Ising model on the hyperkagome lattice, with J₁, J₂, J₂′, W₁, W₂ and h

The infinite hyperkagome lattice has sites (1,−1,−1), (2,0,−1), (−1,1,−1), (1,0,0), (0,1,0), (−1,2,0), (−1,−1,1), (0,0,1), (2,2,1), (0,−1,2), (2,1,2), (1,2,2), repeated with periods (4,0,0), (0,4,0) and (0,0,4), with metric R² = x² + y² + z². Each site has a spin σ = ±1, and H = Σ J σᵢσⱼ + Σ W σᵢσⱼσₖ − Σ h σᵢ, counting each pair once, with couplings labelled by symmetry class. W₁ acts on every image of the equilateral triangle (1,0,0), (0,1,0), (0,0,1) (2/3 per site). W₂ acts on every image of the triangle (2,0,−1), (1,0,0), (0,1,0) (2 per site).

class | R² | example | pairs per site
1 | 2 | (1,0,0) to (0,1,0) | 2
2 | 6 | (2,0,−1) to (0,1,0) | 2
2′ | 6 | (1,0,0) to (−1,−1,1) | 1

Bound the ground-state energy per site, E₀, for (J₁, J₂, J₂′, W₁, W₂, h) = (6, −2, 1, 3, −1, 1), (20, 7, 7, 3, −3, 5) and (10, 3, 1, −2, −1, 2).

With spatial averages M = ⟨σ⟩, C = ⟨σᵢσⱼ⟩ and T = ⟨σᵢσⱼσₖ⟩, the energy per site is E = 2J₁C₁ + 2J₂C₂ + J₂′C₂′ + (2/3)W₁T₁ + 2W₂T₂ − hM. An inequality that holds in every state of a small cluster can be averaged over all the cluster's symmetry images. That makes it a linear constraint on these moments in any configuration, periodic or not. Below, a, b, c, … are the values on a cluster's sites, in order, and brackets give the classes of their pairs. Each step adds a constraint that the last optimum violates, and minimizes E again. The steps were picked from a wider search, with the final certificate known.

For (6, −2, 1, 3, −1, 1), E = −M + 12C₁ − 4C₂ + C₂′ + 2T₁ − 2T₂. Term by term, E ≥ −22 at the moments (M, C₁, C₂, C₂′, T₁, T₂) = (1, −1, 1, −1, −1, 1).
On the pair a (1,0,0), b (−1,−1,1) [in class 2′], L₁ = ⟨(1−a)(1−b)⟩ = 1 − 2M + C₂′ ≥ 0. It was −2 at the last optimum; now linear programming gives E ≥ −21 at (0, −1, 1, −1, −1, 1).
On the equilateral triangle a (1,0,0), b (0,1,0), c (0,0,1) [all pairs in class 1], ⟨(a+b+c)²⟩ = 3 + 6C₁ ≥ 1, as the sum is odd, so L₂ = 1 + 3C₁ ≥ 0. It was −2; now E ≥ −13 at (0, −1/3, 1, −1, −1, 1).
On (1,−1,−1), (1,0,0), (0,1,0) [ab, bc in class 1; ac in 2′], (a+b+c)² ≥ 1 gives L₃ = 1 + 2C₁ + C₂′ ≥ 0. It was −2/3; now E ≥ −38/3 at (1/3, −1/3, 1, −1/3, −1, 1).
On (2,0,−1), (1,0,0), (0,1,0) [ac in class 2; abc in T₂], ⟨(1−a)(1+b)(1+c) + (1+a)(1+b)(1−c)⟩ = 2 + 2M − 2C₂ − 2T₂, so L₄ = 1 + M − C₂ − T₂ ≥ 0. It was −2/3; now E ≥ −12 at (1, −1/3, 1, 1, −1, 1).
On (1,0,0), (0,1,0) [in class 1], L₅ = ⟨(1−a)(1−b)⟩ = 1 − 2M + C₁ ≥ 0. It was −4/3; now E ≥ −34/3 at (1/3, −1/3, 1, −1/3, −1, 1/3).
The certificate is E + 34/3 = L₁ + (23/6)L₂ + 2L₄ + (1/2)L₅ + 2(1 − C₂) + 2(1 + T₁), in which no term is negative. From above, a search of periodic cells suggests σ = −1 only where 2x + z ≡ 0, 3 mod 4 (12-site cell). Per cell 16 of 24, 0 of 24 and 8 of 12 pairs are antiparallel, which matches the optimum, so E₀ = −34/3.
Relative to the ordering energy (a uniformly random configuration’s energy minus this one’s), 34/3, the gap went 94%, 85%, 15%, 12%, 5.9%, 0, and dropping one constraint reopens it to 50% (L₂), 12% (L₄) or 5.9% (L₅). Dropping just L₁ costs nothing. For general couplings the multipliers are J₂′ on L₁, (4J₁ + 2J₂′ + 2W₂ − h)/6 on L₂, −2W₂ on L₄, (h − 2J₂′ − 2W₂)/2 on L₅, 2W₂ − 2J₂ on (1 − C₂) and 2W₁/3 on (1 + T₁). Varying h alone, the proof holds for 0 ≤ h ≤ 24.

For (20, 7, 7, 3, −3, 5), E = −5M + 40C₁ + 14C₂ + 7C₂′ + 2T₁ − 6T₂. With L₁ to L₅, E ≥ −118/3 at (1/3, −1/3, −1, −1/3, −1, 1).
On (2,0,−1), (1,0,0), (0,1,0) [ab, bc in 1; ac in 2], (a+b+c)² ≥ 1 gives L₆ = 1 + 2C₁ + C₂ ≥ 0. It was −2/3; now E ≥ −30 at (1/3, −1/3, −1/3, −1/3, −1, 1).
On (2,0,−1), (1,0,0), (0,1,0) [ab, bc in 1; ac in 2; abc in T₂], L₇ = ⟨(1−a)(1−b)(1−c)⟩ = 1 − 3M + 2C₁ + C₂ − T₂ ≥ 0. It was −2; now E ≥ −82/3 at (−1/3, 0, −1, −1, −1, 1).
On (2,0,−1), (0,1,0) [in class 2], L₈ = ⟨(1+a)(1+b)⟩ = 1 + 2M + C₂ ≥ 0. It was −2/3; now E ≥ −80/3 at (−1/3, −1/3, −1/3, −1/3, −1, 1).
On (1,0,0), (0,1,0), (0,0,1) [all pairs in class 1; abc in T₁], L₉ = ⟨(1+a)(1+b)(1+c)⟩ = 1 + 3M + 3C₁ + T₁ ≥ 0. It was −2; now E ≥ −23 at (0, 0, −1, −1, −1, 0).
On (1,0,0), (0,1,0), (−1,−1,1) [ab in 1; bc in 2; ac in 2′], (a+b+c)² ≥ 1 gives L₁₀ = 1 + C₁ + C₂ + C₂′ ≥ 0. It was −1; now E ≥ −68/3 at (−1/3, −1/3, −1/3, −1/3, 1, 1).
On the tetrahedron a (1,0,0), b (0,1,0), c (−1,−1,1), d (0,0,1) [ab, ad, bd, cd in 1; bc in 2; ac in 2′], ⟨(a+b+c+d+1)²⟩ = 5 + 8M + 8C₁ + 2C₂ + 2C₂′ ≥ 1, so L₁₁ = 2 + 4M + 4C₁ + C₂ + C₂′ ≥ 0. It was −4/3; now E ≥ −61/3 at (0, −1/3, −1/3, −1/3, 0, 0).
The certificate is E + 61/3 = (31/12)L₂ + L₆ + 6L₇ + 2L₉ + (21/4)L₁₀ + (7/4)L₁₁. Take σ = −1 only where x ≡ 0 mod 2 (12-site cell). Per cell 16 of 24, 16 of 24 and 8 of 12 pairs are antiparallel, which matches the optimum, so E₀ = −61/3.
Relative to the ordering energy, 61/3, the gap went 93%, 48%, 34%, 31%, 13%, 11%, 0, and dropping one constraint reopens it to 3.3% (L₆), 48% (L₇), 9.8% (L₉), 13% (L₁₀) or 11% (L₁₁). Dropping just L₂ costs nothing. As T₁ = −(1/4)L₂ + L₉ + (3/4)L₁₀ − (3/4)L₁₁, any configuration within ε of E₀ has −(3/7)ε ≤ T₁ ≤ (1/2)ε.

For (10, 3, 1, −2, −1, 2), E = −2M + 20C₁ + 6C₂ + C₂′ − (4/3)T₁ − 2T₂. With L₁ to L₁₁, E ≥ −31/3 at (0, −1/3, −1/3, −1/3, 1, 0).
On the sites of L₉, L₁₂ = ⟨(1−a)(1−b)(1−c)⟩ = 1 − 3M + 3C₁ − T₁ ≥ 0. It was −1, but (−1/3, −1/3, −1/3, 1, 1, 1) still reaches −31/3.
On a (2,0,−1), b (1,0,0), c (0,1,0), d (3,2,0), e (2,−2,1), f (0,0,1), g (4,0,1), k (2,2,1), l (0,−1,2), m (2,1,2), o (1,2,2), p (2,0,3), add these lines, whose means follow the arrows:
  2(e + g) + b + d + l + m → 8M
  2(dk + fl) + ab + bc + bf + km + mo + mp → 10C₁
  2(bl + dg + dm + el) + ac + op → 10C₂
  −2(ad + lp) → −4C₂′
  2(be + gm) − (bk + fm) − 2co → 0, in a further class 2‴, with R² = 6
  2(ef + gk) − (ak + bd + fp + lm) → 0, in a further class 3, with R² = 8
  −(bcf + kmo) → −2T₁
  −(abc + mop) − 2(bfl + dkm) → −6T₂
Over 2¹² states the least sum is −16, so L₁₃ = 8 + 4M + 5C₁ + 5C₂ − 2C₂′ − T₁ − 3T₂ ≥ 0. It was −8/3; now E ≥ −89/9 at (−2/9, −1/3, −1/3, 5/9, 2/3, 2/3).
The certificate is E + 89/9 = (8/9)L₂ + (7/3)L₆ + (3/2)L₇ + (4/3)L₁₁ + (7/6)L₁₂ + (1/6)L₁₃. Take σ = +1 only at (2,0,−1), (3,1,−1), (1,3,−1), (−1,−2,0), (0,1,0), (0,0,1), (−2,2,1), (3,3,1), (0,4,1), (2,6,1), (1,−2,2), (2,1,2), (0,3,2), (−2,0,3), (1,0,4), with periods (4,0,4), (0,4,4), (4,4,−4) (36-site cell). Per cell 48 of 72, 48 of 72 and 12 of 36 pairs are antiparallel, and the moments are (−1/6, −1/3, −1/3, 1/3, 1/2, 1/2), so −89/9 ≤ E₀ ≤ −29/3. The gap, (1/6)·(4/3) = 2/9, comes from L₁₃ = 4/3. The search did not close it.
Relative to the ordering energy, 29/3, the gap went 6.9%, 6.9%, 2.3%, and dropping one constraint widens it to 14% (L₆), 14% (L₇), 21% (L₁₁), 6.9% (L₁₂) or 6.9% (L₁₃). Dropping just L₂ costs nothing. The simpler choice of σ = −1 only where x ≡ 0 mod 2 (12-site cell) has moments (0, −1/3, −1/3, −1/3, 0, 0), so the certificate's nonzero term is L₁₃ = 16/3, and it lies (1/6)·(16/3) = 8/9 above the lower bound.

The searches whose results were kept took 1 s.